Boundary terms in a cluster bound for the spinless t–V model on a two-dimensional net with triangles, four-rings and four sites per cell at n = 1/2

Spinless fermions move on an infinite two-dimensional lattice with sites A, B, C and D in each cell. Each cell's bonds, with the far end's cell offset in brackets, are of five types:
  α: A–C, C–A(0,1)
  β: A–D, B–C
  γ: C–D, B–A(0,1)
  δ: B–D(1,0)
  ζ: C–A(1,0)
Coordination numbers are 5 for A and C, and 3 for B and D.

  H = Σ_bonds [−t T_ij + V q_i q_j],

with T_ij = c†_i c_j + h.c. and q_i = n_i − ½. Here t = 1 and V = 2. There are n = 1/2 fermions per site, or 2 per cell, and e is the ground-state energy per site.

Take the cluster A00 B00 C00 D00 A01 A10 D10, with sites numbered 1 to 7 in that order. Sites are named by position, so B10 is site B of cell (1,0). Which equalities between the means of equivalent operators raise its lower bound on e most, starting from equal weights?

Bounds are rounded outwards (lower ones down, upper ones up). Gaps and percentages come from the printed numbers.

Averaging a ground state over the lattice's symmetries keeps its energy and gives equivalent terms equal means. The equivalent sites are A ~ C and B ~ D. So if a cluster operator h has the same total coefficient, for each type of term, as one cell of H − μ Σ q_i, then 4e = ⟨h⟩, which is at least the lowest level λ of h over all sectors of particle number. Each bound has its own best μ, and a cluster's means refer to a mixture of the lowest states of h with the right density. The cluster has the bonds α 13 35, β 14 23 67, γ 25 34, δ 27, ζ 36. Equal weights give
  h = −(T_13 + T_25 + T_27 + T_34 + T_35 + T_36) − (2/3)(T_14 + T_23 + T_67) + 2(q_1 q_3 + q_2 q_5 + q_2 q_7 + q_3 q_4 + q_3 q_5 + q_3 q_6) + (4/3)(q_1 q_4 + q_2 q_3 + q_6 q_7) − μ[0.5(q_1 + q_3 + q_5 + q_6) + (2/3)(q_2 + q_4 + q_7)],
and e ≥ −1.3483 at μ ≈ 0.25. The largest sector has 35 states. Some of the means that should agree are (uncertified)
  T_13 0.454, T_35 0.416;
  T_14 0.768, T_23 0.118, T_67 0.537;
  q_1 q_4 −0.134, q_2 q_3 −0.009, q_6 q_7 −0.102;
  T_25 0.681, T_34 0.453;
  q_2 q_5 −0.142, q_3 q_4 −0.053;
  q_1 −0.128, q_3 −0.066, q_5 0.108, q_6 0.162;
  q_2 −0.015, q_4 −0.103, q_7 0.062.

Upper bounds come from trial states. Uncorrelated sites, filled at random, have energy 0. A Hartree–Fock state with about equal densities on equivalent sites gives e ≤ −1.0421. Separate strips holding 11/12 of the bonds, in matrix-product states of bond dimension 50, give e ≤ −1.0286. A gap is the distance from a lower bound to −1.0421, relative to the energy 1.0421 gained over the uncorrelated sites.

If operators F and G are equivalent in the lattice, a multiple of F − G may be added to h, and the best one forces ⟨F⟩ = ⟨G⟩. For the five types of operator whose means disagree most, among simple ones on up to three orbitals, imposing just the most violated relation gives
  T_14 − T_23, with mean 0.650: e ≥ −1.3018;
  q_6 − q_1, with mean 0.290: e ≥ −1.3351;
  T_25 − T_34, with mean 0.228: e ≥ −1.3374;
  q_6 T_27 − q_3 T_27, with mean 0.222: e ≥ −1.3348;
  q_3 T_25 − q_1 T_34, with mean 0.185: e ≥ −1.3347.
Each step below makes such trials and keeps the best, reoptimizing all coefficients. An arrow is a translation, and ~ another symmetry.
step | F | G | their sites | ⟨F⟩, ⟨G⟩ before | both after | lower bound | its rise as a share of the starting gap
1 | T_14 | T_23 | A00 D00 ~ B00 C00 | 0.768, 0.118 | 0.222 | −1.3018 | 15%
2 | q_2 q_3 | q_6 q_7 | B00 C00 ~ A10 D10 | −0.018, −0.175 | −0.056 | −1.2558 | 15%
3 | T_67 | T_23 | A10 D10 ~ B00 C00 | 0.456, 0.317 | 0.372 | −1.2493 | 2.1%
4 | T_25 | T_34 | B00 A01 ~ C00 D00 | 0.632, 0.498 | 0.566 | −1.2448 | 1.5%
5 | q_7 | q_4 | D10 → D00 | 0.127, −0.230 | 0.070 | −1.2415 | 1.1%
6 | q_6 | q_1 | A10 → A00 | 0.167, −0.314 | 0.168 | −1.2267 | 4.8%
7 | q_1 T_34 | q_3 T_25 | A00 C00 D00 ~ C00 B00 A01 | 0.038, −0.100 | −0.085 | −1.2237 | 1.0%
8 | q_5 | q_3 | A01 ~ C00 | 0.065, −0.047 | −0.014 | −1.2212 | 0.8%
9 | q_4 T_13 | q_2 T_35 | D00 A00 C00 ~ B00 C00 A01 | −0.038, −0.088 | −0.067 | −1.2196 | 0.5%
10 | q_3 q_5 | q_1 q_3 | C00 A01 ~ A00 C00 | −0.032, −0.077 | −0.050 | −1.2174 | 0.7%
11 | q_2 q_3 | q_1 q_4 | B00 C00 ~ A00 D00 | −0.051, −0.072 | −0.055 | −1.2166 | 0.3%
12 | q_6 T_37 | q_3 T_26 | A10 C00 D10 ~ C00 B00 A10 | −0.038, −0.053 | −0.047 | −1.2161 | 0.2%

At step 3 the largest mismatch, 0.391 between q_7 and q_4, would have gained 0.0021, against 0.0065 for the one kept. Steps 7, 9 and 12 bring in operators that h did not contain. Rounded to three decimals, the final certificate, at μ = 0.251, adds to h
  0.526(T_14 − T_23) + 1.352(q_2 q_3 − q_6 q_7) + 0.268(T_67 − T_23) + 0.058(T_25 − T_34) + 0.4(q_7 − q_4) + 0.382(q_6 − q_1) + 0.337(q_1 T_34 − q_3 T_25) + 0.178(q_5 − q_3) + 0.366(q_4 T_13 − q_2 T_35) + 0.57(q_3 q_5 − q_1 q_3) + 0.243(q_2 q_3 − q_1 q_4) + 0.243(q_6 T_37 − q_3 T_26).
With 0, 1, 2, … fermions the lowest levels are about 4.50, −2.84, −4.864, −4.865, −4.865, −4.864, −2.96, 3.50. The proved minimum gives e ≥ −4.8649/4 ≥ −1.2163. A separate certificate, not shown, has less rounded coefficients, and its own minimum over all particle numbers gives −1.2161.

Optimizing the weights of H's terms imposes 13 relations and gives −1.2182. Whole families add to that:
family | more relations | lower bound | share of that gap closed
+ q_k T_ij | 9 | −1.2128 | 3.1%
+ q_k q_i q_j | 3 | −1.2177 | 0.3%
+ T_ij | 1 | −1.2178 | 0.2%
+ q_i q_j | 1 | −1.2181 | 0.1%
+ the families on up to two orbitals together | 2 | −1.2177 | 0.3%
+ the families on up to three orbitals together | 14 | −1.2123 | 3.4%
The single families' largest mismatches at the optimized weights are q_7 T_36 0.031 against q_2 T_36 −0.009; q_2 q_3 q_5 0.014 against q_1 q_3 q_4 0.009; T_26 −0.005 against T_37 −0.054; q_3 q_7 0.032 against q_2 q_6 0.026.
The last row took 0.1 s from a warm start, and the twelve chosen relations reach 97% of its gain over their starting point.

The gap 0.1702 of the best bound splits among the terms of H by the difference of their uncertified means:
term | coefficient per site | mean in the bound | in the best trial state | part of the gap
T_ij on α bonds | −0.5 | 0.4166 | 0.4478 | −0.016
q_i q_j on α bonds | 1 | −0.0541 | −0.0487 | 0.005
T_ij on β bonds | −0.5 | 0.3053 | 0.2814 | 0.012
q_i q_j on β bonds | 1 | −0.0529 | −0.0213 | 0.032
T_ij on γ bonds | −0.5 | 0.5310 | 0.4865 | 0.022
q_i q_j on γ bonds | 1 | −0.0993 | −0.0606 | 0.039
T_ij on δ bonds | −0.25 | 0.6633 | 0.6652 | −0.0005
q_i q_j on δ bonds | 0.5 | −0.1499 | −0.1092 | 0.020
T_ij on ζ bonds | −0.25 | 0.3900 | 0.2918 | 0.025
q_i q_j on ζ bonds | 0.5 | −0.0826 | −0.0198 | 0.031

Result: −1.2123 ≤ e ≤ −1.0421, a gap of 16%. The lower bound comes from adding the families on up to three orbitals together, by a separate certificate that is not shown.